Raising a lower bound with dressed operators: one C–C σ bond and one C–O π bond of methyl vinyl ketone with its C3–C4 bond stretched to 1.70 Å

Methyl vinyl ketone (C₄H₆O, SMILES C=CC(C)=O, with its heavy atoms numbered from the left), with its C3–C4 bond stretched from 1.51 to 1.70 Å. Bond lengths in Å: C3–O 1.21. We keep 4 electrons in 4 localized RHF/6-31G orbitals, and freeze the other 34. Filled in the mean field: 1 = π(C3–O), 2 = σ(C3–C4). Empty: 3 = σ*(C3–C4), 4 = π*(C3–O).

Let a_p and b_p remove an up and a down electron from orbital p, and E_pq = a_p†a_q + b_p†b_q. Then H = Σ h_pq E_pq + ½ Σ (pq|rs) (E_pq E_rs − δ_qr E_ps) is defined by these rounded integrals, with h_pq = h_qp and (pq|rs) = (qp|rs) = (rs|pq). Any others are set to zero. That can drop small repulsion integrals, apart from their mean field, which we add to h. With that and the rounding, this H is only a model of the active space. Energies are in millihartree.
h11 = −1748, h22 = −1954, h33 = −1257, h44 = −1441, h14 = −52, h23 = −175
(11|11) = 579, (11|22) = 334, (11|33) = 347, (11|44) = 512, (22|22) = 633, (22|33) = 587, (22|44) = 421, (33|33) = 588, (33|44) = 428, (44|44) = 552
(12|12) = 10, (13|13) = 9, (14|14) = 154, (23|23) = 155, (24|24) = 28, (34|34) = 24
(11|14) = −102, (11|23) = 80, (22|14) = 85, (22|23) = 24, (33|14) = 74, (33|23) = 14, (44|14) = 10, (44|23) = 115
(12|13) = 8, (12|24) = 17, (12|34) = 15, (13|24) = 13, (13|34) = 12, (14|23) = 34, (24|34) = 24

E₀ is the lowest energy of this finite-basis H for 4 electrons with total spin 0. ⟨H⟩ is linear in the moments γ_pq = ⟨E_pq⟩ and Γ(pq|rs) = ⟨E_pq E_rs⟩ − δ_qr γ_ps, the spin-free one- and two-electron reduced density matrices (RDMs). As H is real, we can take the state to be real, with γ_pq = γ_qp and Γ(pq|rs) = Γ(rs|pq) = Γ(qp|sr). Minimizing ⟨H⟩ over all values of the moments that meet a chosen set of necessary conditions is a semidefinite program, and gives a lower bound (the variational 2-RDM method, or bootstrap).

Our operators are the excitations E_pq, the triplet excitations M_pq = √6 b_p†a_q, the singlet pairs S_pq = b_q a_p + b_p a_q, the triplet pairs T_pq = √6 a_q a_p, the hole pairs S† and T†, and c_p = √2 a_p and c†. The square roots only clear fractions. Averaging a state over all directions of its spin leaves γ and Γ unchanged, so we always do so, for trial states too. Then γ and Γ determine the averages of our operators' products. Normal ordering gives
⟨E_pq†E_rs⟩ = δ_pr γ_qs + Γ(qp|rs)
⟨T_pq†T_rs⟩ = Γ(pr|qs) − Γ(ps|qr)

The N-representability conditions that we impose are:
- Sum rules, two for the number of electrons and one for the total spin: Σ γ_pp = 4, Σ_r Γ(pq|rr) = 3γ_pq and Σ_r Γ(pr|rq) = 0.
- Box bounds: 0 ≤ γ_pp ≤ 2, 0 ≤ Γ(pp|qq) ≤ 4, and any other γ is within ±1 and Γ within ±2.
- ⟨A†A⟩ ≥ 0 for each single operator A above.
- The square O†O has ⟨O†O⟩ ≥ 0 for every real combination O of the operators in a chosen basis, so that their moment matrix ⟨A†B⟩ is positive semidefinite. It has a block for each type of operator, and the constant 1 counts as type E. Complete blocks give the P (S, T), Q (S†, T†) and G (E, M) conditions.

This H is small enough to diagonalize, so we do that first. To make a trial state, we take the main kets of the exact lowest state, and optimize and round their amplitudes. This trial state, which we don't normalize, gives an upper bound. In its kets, pq creates the singlet pair a_p†b_q† + a_q†b_p†, and pp creates a_p†b_p†.
ψ = 100|11 22⟩ − 17|22 44⟩ − 11|11 33⟩ + 4|14 22⟩ − 2|11 44⟩ + 2|12 34⟩ + 2|33 44⟩
Its energy is U ≈ −4922.326, and its correlation energy, counted from its first ket, is 46. The orbitals hold 1.94, 1.97, 0.03 and 0.06 electrons. By the gap we mean U minus the lower bound, and by a gain or loss a rise or fall of the lower bound. We also solve with complete blocks beforehand, and use that bound and E₀ to judge our progress and decide when to stop.

We start with these operators in the basis:
Complete blocks: M, S, S†
The bound is then −4953.4.

The solver's cost grows with the size of the moment matrix, so here we add dressed operators: fixed combinations of up to 7 terms, each of which takes only one row. To find candidates, we take the matrix that each block would have if it were complete, as 1 − θ times its value at the minimizer plus θ times its value in ψ. We search it for small submatrices with a negative eigenvalue, and round the lowest eigenvectors of the most promising. There are three ways to use each: imposing only its own square, adding it to the basis as one operator, so that it can mix with the others in its block, and adding each of its terms separately. Each way includes the one before. At each step we try each candidate as one operator, and keep the one that gains most. Afterwards we compare the three ways for the winner and a random sample of the others. Choices are made before rounding, and ties or very near ties are broken arbitrarily. Gains, losses and computed bounds follow from the rounded gaps, so a very small gain or loss shows as zero. Moments, matrix entries, weights and other diagnostics are each rounded from unrounded values, so they can disagree in the last digits, or show as zero when small. Numbers are computed in floating point unless they are called proved. Proved bounds are rounded outwards, and the windows between them come from the printed numbers, as do percentages. By the minimizer we mean the optimal moments, taken near their analytic centre if they aren't unique.

The dual solution is a certificate: it writes ⟨H⟩ as the bound plus nonnegative terms, such as weighted squares. A term's slack is its value in ψ, so the slacks add up to the gap and show where the bound, or ψ, falls short. In a tight certificate, an operator's square can therefore have a large weight only if the operator nearly annihilates ψ. A certificate's split into squares isn't unique, so squares that we quote in different places can come from different splits. If a square averages to −v at the minimizer, forcing it up to zero should raise the bound by about kv²/2, where k is its stiffness. A new operator often gains more than that, since it allows other squares too. One extra solve gives the stiffness of every square: 1/k = gᵀ(∇²Φ)⁻¹g, where g is the gradient of that average with respect to the independent moments, and Φ = −μ Σ log det is the interior-point solver's barrier, summed over the blocks and scalar inequalities, at the central path's point with μ = gap/200.

Step 1. The gap is 31.1. We try 7 candidates, and show 5.
Terms with most slack, taking at most one from each block: the square of M13 + 0.72 M21 − 0.28 M34 + 0.27 M43 + … with weight 96 has 20.
The minimizer has Γ(14|23) = −0.707 (−0.04 in ψ; coefficient 68 in ⟨H⟩, counting every term with this moment), Γ(13|24) = 0.377 (−0.04 in ψ; coefficient 26 in ⟨H⟩), Γ(11|22) = 3.85, Γ(12|21) = −1.93, Γ(33|44) = 0.125 and Γ(34|43) = −0.062. For O = T34 − 0.2 T12,
⟨O†O⟩ = [Γ(33|44) − Γ(34|43)] + 0.04[Γ(11|22) − Γ(12|21)] − 0.4[Γ(13|24) − Γ(14|23)] = 0.1870 + 0.2312 − 0.4336 = −0.0154, against 0.23 in ψ.
θ | O | ⟨O†O⟩ | in ψ | k | kv²/2 | gain from its square | as one operator | as separate terms
0 | E14 + E23 + 0.5 E41 + 0.4 E32 | −1.0 | 0.34 | 34 | 17 | 17.0 | 17.0 | 24.8
0 | E23 + 0.5 E14 + 0.4 E41 | −0.33 | 0.20 | 240 | 13 | 13.6 | 13.6 | 17.4
0.7 | E23 + 0.9 E14 + 0.3 E41 + 0.2 E32 | −0.66 | 0.048 | 110 | 24 | 22.6 | 22.6 | 24.8
0 | E23 + 0.3 E41 | −0.19 | 0.18 | 690 | 12 | 9.6 | 9.6 | 12.6
0 | T34 − 0.2 T12 | −0.015 | 0.23 | 470 | 0.1 | 0.0 | 0.0 | 0.1
We keep E23 + 0.9 E14 + 0.3 E41 + 0.2 E32. To see why E23 and E32 go together, note that E23|11 33⟩ = E32|11 22⟩. These kets have amplitudes −11 and 100 in ψ, so they cancel in E23 + 0.11 E32. Its square averages to 0.00085 in ψ, against 0.025 for E23 alone.

Step 2. The gap is 8.46. We try 9 candidates, and show 5.
Terms with most slack: the square of M43 + 0.68 M13 + 0.66 M12 + 0.44 M24 + … with weight 21 has 3.1; the square of E23 + 0.9 E14 + 0.3 E41 + 0.2 E32 with weight 48 has 2.3.
The minimizer has Γ(12|34) = −0.057 (−0.02 in ψ; coefficient 30 in ⟨H⟩), Γ(34|43) = −0.021 (0.001 in ψ; coefficient 24 in ⟨H⟩), γ22 = 1.97, γ33 = 0.031 and Γ(12|21) = −1.92. For O = E43 + 0.7 E12,
⟨O†O⟩ = [γ33 + Γ(34|43)] + 0.49[γ22 + Γ(12|21)] + 1.4Γ(12|34) = 0.010 + 0.025 − 0.080 = −0.045, against 0.026 in ψ.
θ | O | ⟨O†O⟩ | in ψ | k | kv²/2 | gain from its square | as one operator | as separate terms
0 | E21 − E43 − 0.7 E12 + 0.7 E34 | −0.15 | 0.043 | 100 | 1.1 | 1.07 | 1.07 | 1.78
0 | E21 + 0.7 E34 | −0.047 | 0.027 | 1600 | 1.8 | 1.55 | 1.55 | 1.70
0.7 | E21 − E43 − 0.7 E12 + 0.6 E34 | −0.14 | 0.040 | 120 | 1.2 | 1.07 | 1.07 | 1.78
0 | E43 + 0.7 E12 | −0.045 | 0.026 | 1600 | 1.6 | 1.55 | 1.55 | 1.70
0.7 | T14† − 0.9 T23† | −0.046 | 0.010 | 250 | 0.26 | 0.29 | 0.29 | 0.29
We keep E21 + 0.7 E34. Since E34 takes an electron from the nearly empty π*(C3–O), it nearly annihilates ψ, and its square averages to only 0.062 there.

Step 3. The gap is 6.91. We try 11 candidates, and show 4.
Slack in each block or other part of the certificate, leaving out any that rounds to zero: single operators 0.2, E 4.1, M 1.2, S 1.2, S† 0.2.
The minimizer has Γ(14|23) = −0.11 (−0.04 in ψ; coefficient 68 in ⟨H⟩). For A = E23, B = E32 and C = E41,
⟨A†A⟩ = γ33 + Γ(23|32) = 0.0256
⟨A†B⟩ = Γ(23|23) = −0.222, ⟨B†B⟩ = γ22 + Γ(23|32) = 1.97
⟨A†C⟩ = Γ(14|23) = −0.111, ⟨B†C⟩ = Γ(14|32) = 0.02, ⟨C†C⟩ = γ11 + Γ(14|41) = 1.94
So O = A + 0.1B + 0.06C has ⟨O†O⟩ = −0.0052, against 0.0035 in ψ.
θ | O | ⟨O†O⟩ | in ψ | k | kv²/2 | gain from its square | as one operator | as separate terms
0.7 | E23 + 0.1 E32 + 0.1 E44 + 0.03 E41 | −0.013 | 0.0017 | 19000 | 1.6 | 1.63 | 3.16 | 3.30
0 | E23 + 0.1 E32 + 0.06 E41 | −0.0052 | 0.0035 | 11000 | 0.15 | 0.17 | 1.01 | 1.90
0 | T12† − T24† − 0.7 T13† | −0.010 | 0.12 | 430 | 0.02 | 0.02 | 0.02 | 0.03
0 | T14† − T23† | −0.0041 | 0.011 | 310 | <0.01 | 0.01 | 0.01 | 0.01
We keep E23 + 0.1 E32 + 0.1 E44 + 0.03 E41. Since E23 takes an electron from the nearly empty σ*(C3–C4), it nearly annihilates ψ, and its square averages to only 0.025 there.

Step 4. The gap is 3.75. We try 8 candidates, and show 5.
The off-diagonal moments that lower the minimizer's energy most, relative to ψ, are Γ(11|23) = −0.021 (−0.002 in ψ; coefficient 160 in ⟨H⟩), Γ(14|14) = −0.345 (−0.329 in ψ; coefficient 154 in ⟨H⟩) and Γ(23|23) = −0.228 (−0.217 in ψ; coefficient 155 in ⟨H⟩).
The minimizer has Γ(13|42) = 0.017 (0.001 in ψ; coefficient 26 in ⟨H⟩), Γ(12|43) = −0.017 (−0.002 in ψ; coefficient 30 in ⟨H⟩), Γ(11|44) = 0.003, Γ(14|41) = 0.003, Γ(22|33) = 0.000 and Γ(23|32) = 0.000. For O = T14 + T23,
⟨O†O⟩ = [Γ(11|44) − Γ(14|41)] + [Γ(22|33) − Γ(23|32)] + 2[Γ(12|43) − Γ(13|42)] = 0.000 + 0.000 − 0.068 = −0.068, against 0.0023 in ψ.
θ | O | ⟨O†O⟩ | in ψ | k | kv²/2 | gain from its square | as one operator | as separate terms
0 | E13 − E24 + 0.8 E21 + 0.8 E43 + 0.4 E12 + 0.4 E34 | −0.044 | 0.034 | 94 | 0.09 | 0.05 | 0.05 | 0.23
0 | E13 − E24 | −0.017 | 0.0023 | 200 | 0.03 | 0.03 | 0.08 | 0.09
0.7 | E24 − 0.9 E13 + 0.02 E31 | −0.017 | 0.0014 | 250 | 0.04 | 0.03 | 0.11 | 0.19
0 | E21 + 0.6 E34 | −0.00050 | 0.024 | 110000 | 0.01 | 0.02 | 0.02 | 0.02
0 | T14 + T23 | −0.068 | 0.0023 | 55 | 0.13 | 0.07 | 0.07 | 0.07
We keep E24 − 0.9 E13 + 0.02 E31. Note that E24|12 34⟩ = −E31|11 22⟩. These kets have amplitudes 2 and 100 in ψ, so they cancel in E24 + 0.02 E31. Its square averages to 0.0015 in ψ, against 0.0023 for E24 alone.

Step 5. The gap is 3.64. We try 11 candidates, and show 5.
The minimizer has Γ(12|34) = −0.036 (−0.021 in ψ; coefficient 30 in ⟨H⟩) and Γ(34|43) = −0.007 (0.001 in ψ; coefficient 24 in ⟨H⟩). For A = E43, B = E12 and C = E42,
⟨A†A⟩ = γ33 + Γ(34|43) = 0.0210
⟨A†B⟩ = Γ(12|34) = −0.0358, ⟨B†B⟩ = γ22 + Γ(12|21) = 0.0598
⟨A†C⟩ = γ23 + Γ(24|43) = −0.018, ⟨B†C⟩ = Γ(12|24) = −0.064, ⟨C†C⟩ = γ22 + Γ(24|42) = 1.91
So O = A + 0.6B + 0.03C has ⟨O†O⟩ = −0.0021, against 0.022 in ψ.
θ | O | ⟨O†O⟩ | in ψ | k | kv²/2 | gain from its square | as one operator | as separate terms
0 | E21 − 0.9 E43 − 0.7 E12 + 0.7 E34 − 0.03 E31 | −0.014 | 0.040 | 150 | 0.01 | 0.05 | 0.08 | 0.19
0 | E21 − 0.9 E43 − 0.7 E12 + 0.6 E34 | −0.011 | 0.038 | 160 | 0.01 | 0.04 | 0.05 | 0.10
0.7 | E23 + 0.97 E14 + 0.19 E41 + 0.13 E32 − 0.04 E11 + 0.04 E44 | −0.0029 | 0.00034 | 950 | <0.01 | 0.00 | 0.02 | 0.19
0 | E43 + 0.6 E12 + 0.03 E42 | −0.0021 | 0.022 | 24000 | 0.05 | 0.05 | 0.15 | 0.16
0 | E21 + 0.6 E34 − 0.1 E12 | −0.0016 | 0.023 | 34000 | 0.04 | 0.05 | 0.08 | 0.08
We keep E43 + 0.6 E12 + 0.03 E42.

Step 6. The gap is 3.49. We try 8 candidates, and show 5.
Terms with most slack: the square of E43 + 0.6 E12 − 0.28 E24 + 0.25 E13 + … with weight 63 has 1.3.
The minimizer has Γ(14|32) = 0.023 (0.011 in ψ; coefficient 68 in ⟨H⟩) and Γ(23|23) = −0.233 (−0.217 in ψ; coefficient 155 in ⟨H⟩). For A = E23, B = E14 and C = E32,
⟨A†A⟩ = γ33 + Γ(23|32) = 0.0291
⟨A†B⟩ = Γ(14|32) = 0.0231, ⟨B†B⟩ = γ44 + Γ(14|41) = 0.068
⟨A†C⟩ = Γ(23|23) = −0.2333, ⟨B†C⟩ = Γ(14|23) = −0.081, ⟨C†C⟩ = γ22 + Γ(23|32) = 1.97
So O = A − 0.2B + 0.1C has ⟨O†O⟩ = −0.0011, against 0.00084 in ψ.
θ | O | ⟨O†O⟩ | in ψ | k | kv²/2 | gain from its square | as one operator | as separate terms
0 | E23 + 0.12 E32 + 0.04 E41 | −0.0017 | 0.0011 | 18000 | 0.03 | 0.05 | 0.11 | 0.21
0.7 | E23 − 0.83 E14 − 0.12 E41 + 0.09 E32 − 0.04 E44 + 0.03 E11 | −0.0026 | 0.00032 | 680 | <0.01 | 0.00 | 0.01 | 0.25
0.7 | E23 + 0.11 E32 + 0.03 E41 | −0.0014 | 0.00033 | 25000 | 0.02 | 0.05 | 0.16 | 0.21
0 | E23 − 0.2 E14 + 0.1 E32 | −0.0011 | 0.00084 | 6000 | <0.01 | 0.01 | 0.05 | 0.21
0 | T14 + T23 | −0.030 | 0.0023 | 1100 | 0.50 | 0.34 | 0.34 | 0.34
We keep T14 + T23.

Step 7. The gap is 3.15. We try 8 candidates, and show 5.
Slack by part: single operators 0.55, E 1.82, M 0.16, S 0.35, S† 0.23, T 0.04.
The minimizer has Γ(12|34) = −0.034 (−0.021 in ψ; coefficient 30 in ⟨H⟩) and γ23 = −0.009 (−0.002 in ψ; coefficient −350 in ⟨H⟩). For A = E43, B = E13, C = E12 and D = E42,
⟨A†A⟩ = γ33 + Γ(34|43) = 0.0237
⟨A†B⟩ = Γ(13|34) = −0.00451, ⟨B†B⟩ = γ33 + Γ(13|31) = 0.0069
⟨A†C⟩ = Γ(12|34) = −0.0337, ⟨B†C⟩ = γ23 + Γ(12|31) = 0.0005, ⟨C†C⟩ = γ22 + Γ(12|21) = 0.0600
⟨A†D⟩ = γ23 + Γ(24|43) = −0.010, ⟨B†D⟩ = Γ(13|24) = −0.055, ⟨C†D⟩ = Γ(12|24) = −0.057, ⟨D†D⟩ = γ22 + Γ(24|42) = 1.91
So O = A + 0.9B + 0.6C + 0.05D has ⟨O†O⟩ = −0.0017, against 0.023 in ψ.
θ | O | ⟨O†O⟩ | in ψ | k | kv²/2 | gain from its square | as one operator | as separate terms
0 | E14 + 0.8 E23 + 0.2 E41 − 0.15 E11 + 0.12 E32 + 0.1 E22 | −0.0050 | 0.0028 | 1200 | 0.02 | 0.01 | 0.06 | 0.18
0 | E11 − E22 − E33 + E44 | −0.0083 | 0.0061 | 2800 | 0.10 | 0.13 | 0.14 | 0.36
0.7 | E14 + 0.9 E23 + 0.2 E41 + 0.12 E32 − 0.09 E11 + 0.05 E22 | −0.0049 | 0.00090 | 980 | 0.01 | 0.01 | 0.04 | 0.18
0.7 | E23 + 0.9 E14 + 0.18 E41 + 0.13 E32 − 0.036 E11 | −0.0031 | 0.00055 | 1000 | <0.01 | 0.00 | 0.02 | 0.14
0 | E43 + 0.9 E13 + 0.6 E12 + 0.05 E42 | −0.0017 | 0.023 | 3000 | <0.01 | 0.00 | 0.05 | 0.05
We keep E11 − E22 − E33 + E44. The sum E11 + E44 counts the electrons in π(C3–O) and π*(C3–O) together, and that number fluctuates much less than its parts: its variance is 0.0015 in ψ, against 0.11 for E44 alone.

With 7 dressed operators, the bound is −4925.34 and the gap is 3.01. We stop here, because the gap meets our target of 3.07. We did try 6 more candidates, which would have gained up to 0.12, but we leave them out. The operators' squares alone would leave a gap of 4.87, and their separate terms (18 operators) would leave 2.475.
For comparison, a greedy search with up to 7 plain operators picks these, with the gap after each: E23, E32 and E41 → 8.23; E14 → 6.29; E44 → 5.09; E12 and E43 → 3.58.

Completing every block, which gives all of P, Q and G, would leave a gap of 2.475. Adding the T1 and T2 conditions as well, ⟨O†O + OO†⟩ ≥ 0 for every cubic O, would leave 0.497.

The sum-of-squares certificate for the conditions that we chose, rounded to rational numbers and verified in exact arithmetic, proves E₀ ≥ −4925.34. These are some of its main squares:
weight | operator | slack
193 | S14† − 0.45 S11† + 0.08 S23† + 0.05 S22† + … | 0.20
119 | S22† + 0.16 S23† + 0.12 S33† + 0.1 S11† + … | 0.07
109 | M44 + 0.51 M33 + 0.36 M11 + 0.22 M14 + … | 0.20
75 | M14 − 0.23 M33 − 0.18 M41 + 0.16 M23 + … | 0.07
49 | S44 + 0.26 S33 + 0.25 S23 + 0.18 S11 + … | 0.02
29 | M23 + 0.18 M33 − 0.12 M32 + 0.06 M11 + … | 0.03
Note that S22†|11 33⟩ = S33†|11 22⟩. These kets have amplitudes −11 and 100 in ψ, so they cancel in S22† + 0.11 S33†. Its square averages to 0.0017 in ψ, against 0.049 for S22† alone.

With the trial state, we have proved −4925.34 ≤ E₀ ≤ −4922.32, a window of 3.02, or 6.6% of ψ's correlation energy. Our earlier diagonalization gave E₀ ≈ −4922.82, so the lower bound is off by 2.52 and the upper by 0.50.